From D towards DQG, one inequality at a time: fulvenallene (C₇H₆), (8e, 8o)

The model geometry is C2v, with these bond lengths in Å: C1–C2 1.29; C2–C3 1.31; C3–C4, C3–C7 1.46; C4–C5, C6–C7 1.35; C5–C6 1.45; C1–H1, C1–H2 1.08; C4–H3, C7–H6 1.07; C5–H4, C6–H5 1.08. Angles: C1–C2–C3 180°, C7–C3–C4 106°, H3–C4–C3 124°, H4–C5–C4 127°, H1–C1–C2 122°. Dihedrals: C7–C3–C4–C5 0°, C2–C3–C4–C5 180°, H3–C4–C3–C7 180°, H4–C5–C4–C3 180°, H1–C1–C3–C4 −90°. H is the Coulomb Hamiltonian of 8 electrons in the 8 natural orbitals of a ¹A₁ CASSCF/6-31G solution, with 20 inner orbitals (13 a₁, 1 b₁, 6 b₂) kept full. This finite model is defined by its integrals in double precision, and its lower bounds say nothing about the continuum.

Orbitals (C2v labels; main atomic weights):
1 (b₁): π(C–C); C4/C7 2p 33%, C3 2p 29%, C5/C6 2p 26%
2 (b₂): π(C1–C2); C1 2p 53%, C2 2p 46%
3 (b₁): π(C2–C3, C5–C6); C5/C6 2p 40%, C2 2p 32%
4 (a₂): π(C4–C5, C6–C7); C4/C7 2p 66%, C5/C6 2p 33%
5 (b₁): mixed; C4/C7 2p 38%, C5/C6 2p 30%, C2 2p 26%
6 (b₂): π*(C1–C2); C2 2p 50%, C1 2p 47%
7 (a₂): π*(C–C); C5/C6 2p 66%, C4/C7 2p 34%
8 (b₁): π*(C–C); C3 2p 45%, C2 2p 25%

The determinant Φ with occupations |22220000⟩ lies at −268.3716 hartree. E is H's lowest singlet eigenvalue, in millihartree (mEh) from there, and −E will be called the correlation energy. Starting from the D lower bound, how much does each short violated inequality of type Q or G buy?

Energy bounds are rounded outwards (lower ones down, upper ones up). The gaps and percentages that follow come from the printed numbers.

⟨H⟩ is linear in the one- and two-electron density matrices (the moments), so its minimum under conditions that every state obeys is a lower bound, here certified in interval arithmetic. The minimizing moments are called the optimum. With annihilators a, occupations n = a†a and their total N, ⟨B†B⟩ ≥ 0 for any linear combination B of monomials aa (D), a†a† (Q) or a†a (G). The moments are spin-invariant, and obey the sum rules ⟨X(N − 8)⟩ = ⟨XS_z⟩ = 0 for X = 1 or a†a.

Full CI (492 ¹A₁ functions) gives a state Ψ with the leading weights |22220000⟩ 0.834, |20220200⟩ 0.033, |22202000⟩ 0.018, |22111010⟩ 0.017, |22022000⟩ 0.016, |12211010⟩ 0.015 and occupations 1.947, 1.921, 1.896, 1.884, 0.144, 0.079, 0.071, 0.058. Ψ proves E ≤ −116.94 and is numerically exact, so a lower bound's gap to that is its own slack. D gives E ≥ −2894.2, a gap of 2375% of the correlation energy, and DQG gives E ≥ −128.23 (9.7%, in 0.2 s). Each step below finds a few monomials that expose a violation in the last optimum, imposes the condition on all their combinations (a small block of its matrix), and minimizes again. Progress is given as a share of the way from D to DQG. Moments are uncertified, and those of the D optimum include the occupations 2.230, 3.632, 1.504, 0.000, 0.254, 0.368, 0.000, 0.012.

Step 1. The optimum violates G on orbitals 1 [π(C–C)] and 2 [π(C1–C2)]. For B = a†₂↑a₁↓, B†B = n₁↓(1−n₂↑) = n₁↓ − n₁↓n₂↑ has the mean 0.038 in Ψ, but −3.067 in that optimum. Then E ≥ −2803.3, up by 90.9, and 3.3% of the way.

Step 2. The optimum violates G on orbitals 1 [π(C–C)] and 3 [π(C2–C3, C5–C6)]. Take B₁ = a†₁↑a₃↓ and B₂ = a†₃↑a₁↓.
rounded mean of | Ψ | after step 1
B₁†B₁ = (1−n₁↑)n₃↓ = n₃↓ − n₁↑n₃↓ | 0.016 | 0.111
B₂†B₂ = n₁↓(1−n₃↑) = n₁↓ − n₁↓n₃↑ | 0.042 | 0.005
B₁†B₂ = a†₃↓a₁↑a†₃↑a₁↓ = −a†₃↑a†₃↓a₁↓a₁↑ | −0.012 | 1.960
In the last column the cross term's size exceeds the Cauchy–Schwarz limit √(0.111×0.005) = 0.024. For B = B₁ − B₂, ⟨B†B⟩ = 0.111 + 0.005 − 2×1.960 = −3.804, against 0.082 in Ψ. Then E ≥ −2642.2, up by 161.1, and 9.1% of the way.

Step 3. The optimum violates G on orbitals 1 [π(C–C)], 2 [π(C1–C2)], 3 [π(C2–C3, C5–C6)] and 6 [π*(C1–C2)]. Take B₁ = a†₁↑a₂↓ and B₂ = a†₃↑a₆↓.
rounded mean of | Ψ | after step 2
B₁†B₁ = (1−n₁↑)n₂↓ = n₂↓ − n₁↑n₂↓ | 0.025 | 0.084
B₂†B₂ = (1−n₃↑)n₆↓ = n₆↓ − n₃↑n₆↓ | 0.003 | −0.089
B₁†B₂ = a†₂↓a₁↑a†₃↑a₆↓ = a†₂↓a†₃↑a₆↓a₁↑ | 0.000 | 1.677
The last column's −0.089 for B₂ is already impossible, and the cross term makes it worse. For B = B₁ − B₂, ⟨B†B⟩ = 0.084 − 0.089 − 2×1.677 = −3.359, against 0.028 in Ψ. Then E ≥ −2456.3, up by 185.9, and 16% of the way.

Step 4. The optimum violates G on orbitals 2 [π(C1–C2)] and 3 [π(C2–C3, C5–C6)]. For B = a†₃↑a₂↓, B†B = n₂↓(1−n₃↑) = n₂↓ − n₂↓n₃↑ has the mean 0.049 in Ψ, but −1.127 in that optimum. Then E ≥ −2388.2, up by 68.1, and 18% of the way.

Step 5. The optimum violates G on orbitals 1 [π(C–C)], 3 [π(C2–C3, C5–C6)] and 5 [mixed]. Take B₁ = a†₅↓a₃↓ and B₂ = a†₃↑a₁↑.
rounded mean of | Ψ | after step 4
B₁†B₁ = n₃↓(1−n₅↓) = n₃↓ − n₃↓n₅↓ | 0.908 | 0.007
B₂†B₂ = n₁↑(1−n₃↑) = n₁↑ − n₁↑n₃↑ | 0.051 | −0.033
B₁†B₂ = a†₃↓a₅↓a†₃↑a₁↑ = a†₃↑a†₃↓a₅↓a₁↑ | 0.000 | 1.132
The last column's −0.033 for B₂ is already impossible, and the cross term makes it worse. For B = B₁ − B₂, ⟨B†B⟩ = 0.007 − 0.033 − 2×1.132 = −2.290, against 0.959 in Ψ. Then E ≥ −2339.3, up by 48.9, and 20% of the way.

Step 6. The optimum violates Q on orbital 2 [π(C1–C2)]. For B = a†₂↑a†₂↓, B†B = (1−n₂↑)(1−n₂↓) = 1 − n₂↑ − n₂↓ + n₂↑n₂↓ has the mean 0.038 in Ψ, but −1.151 in that optimum. Then E ≥ −2254.9, up by 84.4, and 23% of the way.

Step 7. The optimum violates Q on orbital 4 [π(C4–C5, C6–C7)]. For B = a†₄↑a†₄↓, B†B = (1−n₄↑)(1−n₄↓) = 1 − n₄↑ − n₄↓ + n₄↑n₄↓ has the mean 0.038 in Ψ, but −1.017 in that optimum. Then E ≥ −2185.5, up by 69.4, and 26% of the way.

Step 8. The optimum violates G on orbitals 1 [π(C–C)], 2 [π(C1–C2)] and 3 [π(C2–C3, C5–C6)]. Take B₁ = a†₃↑a₂↑ and B₂ = a†₁↑a₂↑.
rounded mean of | Ψ | after step 7
B₁†B₁ = n₂↑(1−n₃↑) = n₂↑ − n₂↑n₃↑ | 0.050 | −0.040
B₂†B₂ = (1−n₁↑)n₂↑ = n₂↑ − n₁↑n₂↑ | 0.026 | −0.184
B₁†B₂ = −n₂↑a†₁↑a₃↑ | 0.000 | 0.603
The last column's −0.184 for B₂ is already impossible, and the cross term makes it worse. For B = B₁ − B₂, ⟨B†B⟩ = −0.040 − 0.184 − 2×0.603 = −1.430, against 0.076 in Ψ. Then E ≥ −2152.4, up by 33.1, and 27% of the way.

Step 9. The optimum violates G on orbitals 1 [π(C–C)] and 6 [π*(C1–C2)]. For B = a†₁↑a₆↓, B†B = (1−n₁↑)n₆↓ = n₆↓ − n₁↑n₆↓ has the mean 0.001 in Ψ, but −0.564 in that optimum. Then E ≥ −2139.9, up by 12.5, and 27% of the way.

Step 10. The optimum violates G on orbitals 1 [π(C–C)], 3 [π(C2–C3, C5–C6)] and 4 [π(C4–C5, C6–C7)]. Take B₁ = a†₁↑a₄↓ and B₂ = a†₃↑a₄↓.
rounded mean of | Ψ | after step 9
B₁†B₁ = (1−n₁↑)n₄↓ = n₄↓ − n₁↑n₄↓ | 0.016 | 0.007
B₂†B₂ = (1−n₃↑)n₄↓ = n₄↓ − n₃↑n₄↓ | 0.040 | −0.204
B₁†B₂ = −n₄↓a†₃↑a₁↑ | 0.009 | −0.628
The last column's −0.204 for B₂ is already impossible, and the cross term makes it worse. For B = B₁ + B₂, ⟨B†B⟩ = 0.007 − 0.204 − 2×0.628 = −1.453, against 0.074 in Ψ. Then E ≥ −2094.0, up by 45.9, and 29% of the way.

Some later steps, taken in the same way:
step | type | the block's lowest eigenvalue | E ≥ | of the way | gap over −E
15 | Q | −0.43 | −1862.7 | 37% | 1493%
20 | G | −0.39 | −1704.8 | 43% | 1358%
30 | Q | −0.27 | −1517.3 | 50% | 1198%
40 | G | −0.22 | −1470.8 | 51% | 1158%

At step 10, withdrawing the block of step 1, 2, 3, 4, 5, 6, 7, 8, 9 or 10 would cost under 0.1, 67.5, 133.2, 1.8, 224.1, 201.4, 7.9, 41.1, 17.9 or 45.9 mEh. After step 40, the whole matrices still have an eigenvalue of −0.84 in Q and −3.5 in G.